Order of two Bloch levels at Γ in an orthorhombic lattice with space group Pnnm

A particle in the infinite continuum has H = −∇² + V, with

V = 1.5 C₁ + 0.6 C₂ − 1.5 C₃
C₁ = cos x cos z
C₂ = cos y cos z
C₃ = sin x sin y cos z

The coordinates are the phases bᵢ·r of the cell's reciprocal basis, so ∇² = ∂x² + 1.5∂y² + 2∂z², with energies in units of ħ²b₁²/2m. Reciprocal vectors G = (h, j, l) have integer entries, and |G|² = h² + 1.5j² + 2l².

At Bloch vector k = (0, 0, 0), sector A is even under (x, y, z) → (−x + π, y + π, z + π), and odd under (x + π, −y + π, z + π) and (x + π, −y + π, −z + π). Sector B is even under (−x, −y, z) and (x, y, −z), and odd under (x + π, −y + π, z + π). Bound their lowest levels, E_A and E_B, and Δ = E_B − E_A.

Bounds are rounded outwards (lower ones down, upper ones up). Percentages, and bounds on Δ for this V, come from the printed numbers.

Term by term V ≥ −(1.5×1 + 0.6×1 + 1.5×1) = −3.6, and subdividing the cell proves V ≥ v = −2.29.

Sector A has symmetrized waves of kinetic energy 1, 2.5, 3.5, …, of which twelve are needed.

function | kinetic energy t | mean square
f₁ = sin x | 1 | 1/2
f₂ = cos x sin y | 2.5 | 1/4
f₃ = sin y cos z | 3.5 | 1/4
f₄ = sin x cos y cos z | 4.5 | 1/8
f₅ = sin 2x cos z | 6 | 1/4
f₆ = sin 2y | 6 | 1/2
f₇ = sin x cos 2y | 7 | 1/4
f₈ = cos 2x sin y cos z | 7.5 | 1/8
f₉ = sin x cos 2z | 9 | 1/4
f₁₀ = cos x sin y cos 2z | 10.5 | 1/8
f₁₁ = sin 2y cos 2z | 14 | 1/4
f₁₂ = sin x cos 2y cos 2z | 15 | 1/8

C₁f₁ = (1/2) f₅
C₂f₁ = f₄
C₃f₁ = (1/2) f₃ − (1/2) f₈
Vf₁ = −0.75 f₃ + 0.6 f₄ + 0.75 f₅ + 0.75 f₈
C₁f₃ = (1/2) f₂ + (1/2) f₁₀
C₂f₃ = (1/4) f₆ + (1/4) f₁₁
C₃f₃ = (1/4) f₁ − (1/4) f₇ + (1/4) f₉ − (1/4) f₁₂
Vf₃ = −0.375 f₁ + 0.75 f₂ + 0.15 f₆ + 0.375 f₇ − 0.375 f₉ + 0.75 f₁₀ + 0.15 f₁₁ + 0.375 f₁₂

So f₁ has energy θ = 1, and squared couplings (after normalization) w₃ = 0.75²/2 = 0.28125, w₄ = 0.6²/4 = 0.09, w₅ = 0.75²/2 = 0.28125 and w₈ = 0.75²/4 = 0.140625. Orthogonal to f₁ and f₃, H ≥ t + v ≥ 2.5 − 2.29 = 0.21. So E = 0.024 is a lower bound if the Schur complement of H − E on f₁ and f₃ is nonnegative. Each other function lowers that by at most the product of its couplings over t + v − E, which leaves 1/2 × [[a, b], [b, c]], with
a = 0.976 − 0.09/2.186 − 0.28125/3.686 − 0.140625/5.186 ≥ 0.8314
c = 1.738 − 0.28125/0.186 − 0.0225/3.686 − 0.0703125/4.686 − 0.0703125/6.686 − 0.140625/8.186 − 0.01125/11.686 − (9/256)/12.686 ≥ 0.1733
b = −0.375
As a > 0 and ac ≥ b², E_A ≥ 0.024. From above, f₁ + u f₃ has energy (1 − 0.75 u + 1.75 u²)/(1 + 0.5 u²), and u = 0.29 gives E_A ≤ 0.893.

Sector B starts at t = 1, 1.5, 2, …, of which ten are needed.

function | t | mean square
g₁ = cos x | 1 | 1/2
g₂ = cos y | 1.5 | 1/2
g₃ = cos z | 2 | 1/2
g₄ = sin x sin y | 2.5 | 1/4
g₅ = cos x cos y cos z | 4.5 | 1/8
g₆ = cos 2x cos z | 6 | 1/4
g₇ = sin 2x sin y cos z | 7.5 | 1/8
g₈ = cos x cos 2z | 9 | 1/4
g₉ = cos y cos 2z | 9.5 | 1/4
g₁₀ = sin x sin y cos 2z | 10.5 | 1/8

C₁g₁ = (1/2) g₃ + (1/2) g₆
C₂g₁ = g₅
C₃g₁ = (1/2) g₇
Vg₁ = 0.75 g₃ + 0.6 g₅ + 0.75 g₆ − 0.75 g₇
C₁g₃ = (1/2) g₁ + (1/2) g₈
C₂g₃ = (1/2) g₂ + (1/2) g₉
C₃g₃ = (1/2) g₄ + (1/2) g₁₀
Vg₃ = 0.75 g₁ + 0.3 g₂ − 0.75 g₄ + 0.75 g₈ + 0.3 g₉ − 0.75 g₁₀

Here θ = 1, and w₃ = 0.75² = 0.5625, w₅ = 0.6²/4 = 0.09, w₆ = 0.75²/2 = 0.28125 and w₇ = 0.75²/4 = 0.140625. Keeping g₁ and g₃, with E = −0.84 below 1.5 − 2.29:
a = 1.84 − 0.09/3.05 − 0.28125/4.55 − 0.140625/6.05 ≥ 1.725
c = 2.84 − 0.09/0.05 − 0.28125/1.05 − 0.28125/7.55 − 0.045/8.05 − 0.140625/9.05 ≥ 0.713
b = 0.75
As a > 0 and ac ≥ b², E_B ≥ −0.84. From above, g₁ + u g₃ has energy (1 + 1.5 u + 2 u²)/(1 + u²), and u = −0.54 gives E_B ≤ 0.60.

So far −1.733 ≤ Δ ≤ 0.576, which leaves the order open. Now let P project on a sector's n functions of least kinetic energy, listed above or not. Ritz's upper bound ignores the rest. Schur's lower bound keeps the couplings to them, but lowers V to −2.29 among them. Aronszajn's lowers W = V + 2.29 ≥ 0 to WP(PWP)⁻¹PW, and also bounds the second level, which Temple's inequality needs.

sector | n | Ritz (upper) | Schur | Aronszajn | Temple | (upper − best lower)/splitting | time
A | 1 | 1.00 | 0.20 | 0.20 | no bound | 235% | 4 ms
A | 3 | 0.88 | 0.69 | 0.70 | 0.40 | 53% | 4 ms
A | 7 | 0.793 | 0.762 | 0.763 | 0.667 | 8.8% | 3 ms
A | 16 | 0.7723 | 0.7710 | 0.7710 | 0.7614 | 0.38% | 4 ms
A | 37 | 0.7712401 | 0.7712344 | 0.7712344 | 0.7711432 | 0.0017% | 5 ms
B | 1 | 1.00 | −0.80 | −0.80 | no bound | 530% | 4 ms
B | 3 | 0.58 | −0.03 | 0.09 | no bound | 144% | 4 ms
B | 7 | 0.473 | 0.417 | 0.421 | 0.095 | 15% | 4 ms
B | 17 | 0.43201 | 0.43123 | 0.43125 | 0.42076 | 0.22% | 5 ms
B | 39 | 0.431363 | 0.431334 | 0.431335 | 0.430681 | 0.0082% | 8 ms
B | 86 | 0.43133701 | 0.43133697 | 0.43133697 | 0.43133572 | 1.2×10⁻⁵% | 15 ms

Hence −0.33990313 ≤ Δ ≤ −0.33989739, and B is lower. Among all the levels at this k (uncertified), E_A is band 3 and E_B is band 2.

First-order perturbation theory gives Δ = 0, missing the splitting. Second order gives 1 − 0.28125/2.5 − 0.09/3.5 − 0.28125/5 − 0.140625/6.5 ≈ 0.7839 for A, which is provably too high, by about 3.7% of |Δ|. For B it gives 1 − 0.5625/1 − 0.09/3.5 − 0.28125/5 − 0.140625/6.5 ≈ 0.3339, which is provably too low, by about 29% of |Δ|.

By Hellmann–Feynman, ⟨C⟩ is a level's slope in that term's amplitude. Every term has mean 0 in f₁ and g₁. The means in the converged states are uncertified, and the last column is proved.

term | mean in state A | in state B | Δ without the term
C₁ | −0.10 | −0.49 | [0.108, 0.109]
C₂ | −0.08 | −0.21 | [−0.301, −0.300]
C₃ | 0.19 | 0.07 | [−0.435, −0.434]

Removing C₁ reverses the order.